Grand potential of free fermions on a two-dimensional net with coordination 5, 6 and 7 at T = 1

The infinite net has sites A, B and C in each cell (r₁,r₂). The bonds are A–A(0,1), A–B, A–B(0,−1), A–B(0,1), A–C(−1,0), A–C(−1,−1), B–C, B–C(0,−1), B–C(0,1) and their translates, where a bare letter means cell 0. Spinless fermions hop with the one-particle matrix h, whose elements are −1 on every bond, with site energies −1 on A, B and 1 on C measured from the chemical potential. With Boltzmann's constant 1, bound W = −1/6 − T ln 2 − Ω, where Ω is the grand potential per site.

Bounds are rounded outwards (lower ones down, upper ones up), and the gaps between them come from the printed numbers. The factor by which the site weights grow is rounded up to a multiple of 1/2.

Over h's eigenvalues ε, Ω = ⟨ε⟩/2 − T⟨ln 2cosh(ε/2T)⟩. So W is the mean of g(x) = ln cosh((1/2)√x) over the spectrum of x = h². As a sum of T ln(1 + x/ν²) over Matsubara frequencies ν, g has derivatives of alternating sign. The absolute entries of h map the site weights (7, 6, 5) to (49, 42, 37), at most 15/2 times as much, so x ≤ 225/4.

Summing the squares in a row of hᵏ gives the diagonal of h²ᵏ.
At A, h²: 8×1² = 8; h⁴: 8² + 2×5² + 4² + 3×3² + 6×2² + 10×1² = 191; h⁶: 30² + 29² + 2×25² + 2×24² + 2×17² + 2×12² + 2×11² + 2×9² + 7² + 2×6² + 6×5² + 14×3² + 8×1² = 5818.
At B, h²: 7×1² = 7; h⁴: 7² + 3×4² + 2×3² + 6×2² + 6×1² = 145; h⁶: 29² + 2×24² + 19² + 17² + 2×16² + 2×12² + 2×11² + 2×7² + 2×6² + 8×5² + 10×3² + 2×2² + 10×1² = 4163.
At C, h²: 6×1² = 6; h⁴: 6² + 3×3² + 4×2² + 10×1² = 89; h⁶: 19² + 2×17² + 2×16² + 2×9² + 3×7² + 2×6² + 6×5² + 4² + 10×3² + 2×2² + 10×1² = 2106.

For k = 0, 1, …, the moments mₖ = ⟨xᵏ⟩ begin 1, 7, 425/3, 4029, 131619, 13902781/3, 513001403/3, 19540147151/3. The means of (225/4 − x)xᵏ begin 197/4, 3025/12, 15759/4, 380049/4, 33231701/12, 1076120113/12.

A Gauss, Radau or Lobatto rule replaces the spectrum by a few weighted nodes with the same moments up to order K, fixing none, one or both ends of x's range as nodes. The others are the roots of a polynomial that is orthogonal under the weight which vanishes at those ends. The rule integrates a Hermite interpolant of g, whose remainder has one sign, so rules with a node at 0 give lower bounds and the others upper bounds.
K = 1: Lobatto gives (197/225) g(0) + (28/225) g(225/4), so W ≥ 0.380.
   Gauss gives g(7), so W ≤ 0.699.
K = 2: Radau gives (278/425) g(0) + (147/425) g(425/21), so W ≥ 0.542.
   Radau gives 0.9632 g(3025/591) + 0.03680 g(225/4) ≈ 0.517 + 0.113, so W ≤ 0.630.
K = 3: Lobatto gives 0.5888 g(0) + 0.3971 g(15.63) + 0.01412 g(225/4) ≈ 0 + 0.517 + 0.043, so W ≥ 0.560.
   Gauss, from the roots of 417x² − 13668x + 36601, gives 0.8491 g(2.942) + 0.1509 g(29.84) ≈ 0.2801 + 0.3082, so W ≤ 0.589.
K = 4: Radau, from the roots of 36601x² − 1577511x + 10859328, gives 0.460608 g(0) + 0.448222 g(8.59973) + 0.0911701 g(34.5005) ≈ 0 + 0.3698 + 0.2048, so W ≥ 0.5746.
   Radau, from the roots of x² − 28.25x + 64.60, gives 0.813528 g(2.5097) + 0.181277 g(25.740) + 0.00519533 g(225/4) ≈ 0.2323 + 0.3353 + 0.0159, so W ≤ 0.5835.
K = 5: Lobatto, from the roots of x² − 38.40997x + 223.3920, gives 0.4185 g(0) + 0.46576 g(7.1452) + 0.113505 g(31.2648) + 0.002193 g(225/4) ≈ 0 + 0.33075 + 0.23908 + 0.00670, so W ≥ 0.5765.
   Gauss, from the roots of 7502839x³ − 421475244x² + 5441516652x − 8610561995, gives 0.73095 g(1.8346) + 0.21231 g(16.556) + 0.056743 g(37.785) ≈ 0.1562 + 0.2884 + 0.1352, so W ≤ 0.5798.

Gaps are relative to the last row's midpoint, W ≈ 0.579, and some odd K are skipped.
K | W ≥ | W ≤ | gap/W
6 | 0.5782 | 0.5793 | 0.19%
7 | 0.57843 | 0.57882 | 0.067%
8 | 0.57861 | 0.57876 | 0.026%
10 | 0.578657 | 0.578677 | 0.0035%
12 | 0.5786634 | 0.5786661 | 0.00047%
14 | 0.57866430 | 0.57866467 | 6.4×10⁻⁵%
These rules and 20 exact moments took 0.2 s. The high-temperature series begins 7/8 − 425/576 + 1343/960 − 745841/215040 ≈ −1.932, with growing terms from the second on. Over a range of T, K = 8 gives:
T | W ≥ | W ≤
4 | 0.208407 | 0.208408
2 | 0.372897 | 0.372898
1 | 0.57861 | 0.57876
1/2 | 0.7652 | 0.7702
1/4 | 0.888 | 0.914

Now reverse the hopping's sign on the A–C(−1,−1) bonds.
At A, h²: 8×1² = 8; h⁴: 8² + 4² + 5×3² + 4×2² + 10×1² = 151; h⁶: 25² + 2×23² + 3×22² + 2×9² + 2×8² + 3×7² + 2×6² + 8×3² + 22×1² = 3738.
At B, h²: 7×1² = 7; h⁴: 7² + 3×4² + 2×3² + 2×2² + 6×1² = 129; h⁶: 25² + 2×22² + 17² + 15² + 2×14² + 2×12² + 2×9² + 2×6² + 2×5² + 2×3² + 2×2² + 26×1² = 3123.
At C, h²: 6×1² = 6; h⁴: 6² + 3² + 2×2² + 12×1² = 65; h⁶: 15² + 2×14² + 8² + 3×7² + 2×6² + 2×5² + 4×3² + 4×2² + 24×1² = 1026.
The moments become 1, 7, 115, 2629, 209257/3, 5950421/3, …, first differing at m₂. With the same K for both models, it takes K = 3 to prove that this lowers Ω, by W ≥ 0.5891 against the old bound to more digits, W ≤ 0.5883.